The kinetic energy of borole from energy bounds alone

Borole, C₄H₅B, is the planar ring BH–CH–CH–CH–CH, numbered 1 to 5 in that order. The ring atoms lie on a circle in the yz plane, with z pointing from its centre to B1 and numbers increasing from +z towards +y, and outside bonds are radial. Its bonds, and their symmetric copies, are B1–C2 = 1.59, C2–C3 = 1.35, C3–C4 = 1.51, B–H = 1.19 and C–H = 1.09 Å. Ĥ is the Coulomb Hamiltonian of 4 π electrons (30 more are frozen) in 5 orbitals: π₁² π₂² of Hartree–Fock (RHF) in cc-pVDZ, and the 3 virtual π combinations closest to the STO-3G space. Its rounded integrals define a finite-basis problem, not the continuum one. Energies are in mEh, with totals counted from E(RHF) = −179.020 Eh. The Fock levels are π₁ −452 (28% each on C3 and C4), π₂ −310 (31% each on C2 and C5), π₃ 118 (46% on B1), π₄ 368 (31% each on C3 and C4) and π₅ 375 (48% on B1). Percentages are uncertified weights of orbitals on atoms and, below, of vectors in excitations i → a of the RHF determinant (only the largest are listed).

ψ is the lowest of 28 ¹A₁ states (in C₂v), and A is the kinetic energy, ½Σp² over the 4 active electrons (in Eh). Operators are projected on these states. Enclose ⟨A⟩ in ψ from the concavity of the lowest energy of Ĥ + λA, using a sharp floor under the second level and these trial states, found anew at each λ in fixed orbitals: Ritz vectors in the Hartree–Fock determinant's Krylov spaces. Bounds are rounded outwards. Widths are taken from the printed bounds; other table entries, intermediate steps and diagnostics use unrounded values.

As exceptions, the worked example's bounds on ⟨A⟩, its δ, each λ* and ratios quoted in the text come from the printed numbers. The Ritz bound U is rounded up, and Temple's L down.

Shell by shell, RHF gives 2×0.857 (π₁) + 2×1.064 (π₂) ≈ 3.84. A's spectrum lies between A₋ = 3.7 and A₊ = 8.4. With ψ as a trial state, the lowest ¹A₁ level of Ĥ + λ(A − 3.84) obeys E₀(λ) ≤ E₀(0) + λ(⟨A⟩ − 3.84). So ⟨A⟩ is enclosed by a Ritz bound U ≥ E₀(0) and Temple's L = E − σ²/(β − E) ≤ E₀(±λ), where E and σ are a trial state's mean energy and spread. β is the second level (at λ = 0, 53% π₂² → π₃²) rounded down, and is proved by an untimed Cholesky factorization after lifting the lowest state. λ is in mEh per Eh.

Krylov 4 (4 functions) has U = −52.809. At λ = 50, L = −46.6491 − 13.774²/(300 + 46.6491) ≈ −47.197, so ⟨A⟩ ≥ 3.84 + (−47.197 + 52.809)/50 ≈ 3.952. At λ = −50, L = −61.6006 − 20.034²/(179 + 61.6006) ≈ −63.269, so ⟨A⟩ ≤ 3.84 + (−52.809 + 63.269)/50 ≈ 4.050.
λ | E | σ | β | L | ⟨A⟩
−200 | −119.462 | 29.0 | −58 | −133.172 | ≤ 4.242
−100 | −74.145 | 23.4 | 108 | −77.164 | ≤ 4.084
−50 | −61.601 | 20.0 | 179 | −63.269 | ≤ 4.050
−20 | −55.960 | 17.8 | 218 | −57.116 | ≤ 4.056
−10 | −54.329 | 17.1 | 231 | −55.352 | ≤ 4.095
0 | −52.809 | 16.4 | 243 | −53.719 | –
10 | −51.393 | 15.8 | 255 | −52.205 | ≥ 3.900
20 | −50.075 | 15.2 | 266 | −50.805 | ≥ 3.940
50 | −46.649 | 13.8 | 300 | −47.197 | ≥ 3.952
100 | −42.425 | 12.7 | 350 | −42.834 | ≥ 3.939
200 | −38.080 | 14.2 | 431 | −38.511 | ≥ 3.911

Summed over excited states, the uncertified curvature −E₀″(0) is χ = 2×0.142²/297 (53% π₂² → π₃²) + 2×0.225²/463 (50% π₂ → π₄) + 2×0.335²/692 (33% π₂² → π₃ π₅) + 2×0.206²/801 (22% π₂² → π₄²) + … ≈ 0.00109. If the uncertainty δ = U − L(0) = 0.910 and χ stayed constant, ±λ would give a width of 2δ/λ + χλ, which is least, 0.089, at λ* = √(1.820/0.00109) ≈ 41. Of the actual 0.098, rounding aside, about 57% comes from curvature, 30% from the errors of L and the rest from the error of U. Upper bounds E cannot replace L: doing so at λ = ±2 would claim [3.9856, 3.9877], and miss the true 3.9900.

For each trial space, trying round λ in a range set by λ*, the excitation gap and A's spread, and with the width in units of 0.148, the distance from RHF's 3.842 to the uncertified true 3.990:
trial | dimension | ms each | δ | λ* | best λ tried | lower | upper | width
RHF | 1 | <0.1 | 160 | 540 | 1000, −100 | 3.7 | 7.5 | 26
Krylov 2 | 2 | <0.1 | 16 | 170 | 200, −100 | 3.86 | 4.45 | 4.0
Krylov 4 | 4 | 0.1 | 0.91 | 41 | ±50 | 3.952 | 4.050 | 0.66
Krylov 6 | 6 | 0.2 | 0.062 | 11 | ±10 | 3.978 | 4.003 | 0.17
Krylov 8 | 8 | 0.2 | 0.0014 | 1.6 | ±2 | 3.9882 | 3.9919 | 0.025

From Krylov 4 to Krylov 8, δ shrinks 650-fold and the width 26-fold. The RHF value, 3.84176, is first excluded by Krylov 2, and Krylov 8 proves that correlation in this space raises ⟨A⟩ by 0.1464 to 0.1502 Eh. Of the uncertified shift, 0.148, changes of occupation (chiefly π₁ −0.062, π₂ −0.091, π₃ +0.072, π₄ +0.056 and π₅ +0.025) supply 0.119. The other 0.029 is off-diagonal, A_pq times the density matrix, with its largest term from π₃–π₅ (2×0.313×0.0413 ≈ 0.026).